C–H stretches of acetyl bromide with 3 quanta

In acetyl bromide (SMILES CC(=O)Br), take 3 C–H bonds that share their C atom, and no other motion. With Δrᵢ a bond's extension and Morse parameters a = 1.92 Å⁻¹, let xᵢ = aᵢΔrᵢ ∈ ℝ, pᵢ = −i∂/∂xᵢ and yᵢ = 1 − exp(−xᵢ). Masses, angles and B3LYP/def2-SVP force constants, rounded, give in cm⁻¹

H = 66.8(p₁² + p₂² + p₃²) − 3.65(p₁p₂ + p₁p₃) − 3.09p₂p₃ + 36900y₁² + 36700(y₂² + y₃²) + 80(y₁y₂ + y₁y₃) + 280y₂y₃.

With eigenvalues E₀ ≤ E₁ ≤ … counted by multiplicity, enclose the cluster E₁₀ to E₁₉, in which the bonds share 3 quanta. All claims are about this model, not about experiment.

Bounds, including derived ones and the highest Ritz value, are rounded outwards (lower ones down, upper ones up), and the fraction paid for each cross term is rounded up. Percentages come from the printed numbers.

Uncoupled, the Morse levels are 3140.013(v + ½) − 66.8(v + ½)² for bond 1 and 3131.492(v + ½) − 66.8(v + ½)² for bonds 2, 3. In products of those states the cluster's diagonal energies are 13270.5 for |300⟩; 13529.6 for |210⟩, |201⟩; 13521.3 for |120⟩, |102⟩; 13655.4 for |111⟩; 13245.5 for |030⟩, |003⟩; 13513.7 for |021⟩, |012⟩. Moving one quantum gives elements such as ⟨300|H|210⟩ = −62.1, ⟨210|H|201⟩ = −28.3, ⟨210|H|120⟩ = −71.9, ⟨210|H|111⟩ = −52.6 and ⟨120|H|111⟩ = −38.7; for harmonic bonds 1 and 2 with a single quantum it would be −1.825·23.47 + 40/23.47 = −41.1, where 23.47 is the geometric mean of √(36900/66.8) and √(36700/66.8). The eigenvalues of this block are the usual local-mode estimate, and are not bounds.

To count levels, pay for each cross term out of its two squares (2|ab| ≤ a² + b²). That leaves (0.944, 0.948, 0.948) of the pᵢ² terms and (0.996, 0.994, 0.994) of the yᵢ² terms, so H is at least a sum of Morse oscillators with levels 3044.718(v + ½) − 63.0592(v + ½)² for bond 1 and 3039.825(v + ½) − 63.3264(v + ½)² for bonds 2, 3. It gives E₁₀ ≥ 12874.3, which is 334 too low. But it has just 20 states with at most 3 quanta, and the lowest of the others, |004⟩, proves E₂₀ ≥ 15407.5.

That is 1698 above the highest Ritz value in those 20 products, 13709.20, so Temple's inequality, with that Ritz vector's variance, gives E₁₉ ≥ 13701.50. For the other levels it would divide by spacings inside the cluster. Lehmann's method needs only the outer gap: if (H − λ)(H − 15407.5) is negative on a j-dimensional space, then E_(20−j) > λ. The table gives the distance between Lehmann's and Ritz's bounds before rounding (but with their floating-point margins), for three levels and for the widest in the cluster, which is also given relative to the cluster's spread of 499.

quanta in the basis | functions | E₀ | E₁₀ | E₁₉ | widest | widest/spread | time
≤ 3 | 20 | 0.0036 | 9.8 | 7.6 | 15 | 3.0% | 50 ms
≤ 5 | 56 | 4.3×10⁻⁵ | 1.7 | 1.1 | 2.0 | 0.40% | 80 ms
≤ 7 | 120 | 1.5×10⁻⁶ | 0.027 | 0.021 | 0.030 | 0.0060% | 300 ms
≤ 9 | 220 | 8.3×10⁻⁷ | 0.00095 | 0.00056 | 0.0010 | 0.00020% | 900 ms

The best enclosures are 4650.69525 ≤ E₀ ≤ 4650.69527 and the following. The last column is the Ritz state's weight on products with all quanta in one bond, uncertified.

level | enclosure | block's eigenvalue | which is | weight
E₁₀ | [13208.3016, 13208.3027] | 13211.56 | too high | 0.81
E₁₁ | [13220.6617, 13220.6628] | 13223.62 | too high | 0.92
E₁₂ | [13237.0371, 13237.0382] | 13240.13 | too high | 0.90
E₁₃ | [13404.1800, 13404.1812] | 13407.90 | too high | 0.19
E₁₄ | [13470.3623, 13470.3632] | 13473.48 | too high | 0.06
E₁₅ | [13483.2730, 13483.2739] | 13486.43 | too high | 0.05
E₁₆ | [13566.6206, 13566.6214] | 13568.51 | too high | 0.02
E₁₇ | [13596.5311, 13596.5319] | 13598.50 | too high | 0.04
E₁₈ | [13625.1002, 13625.1008] | 13626.84 | too high | 0.003
E₁₉ | [13706.8826, 13706.8832] | 13708.96 | too high | 0.01

The same calculation encloses the lower clusters. The lowest 3 levels of a cluster span [115.87, 115.88] with 1 quantum, [68.599, 68.600] with 2 and [28.734, 28.737] with 3. So for these C–H bonds the span provably shrinks from 1 to 3 quanta.

Gaps and ratios use the printed bounds unless stated. Intermediate decimals and uncertified values are each rounded from full precision.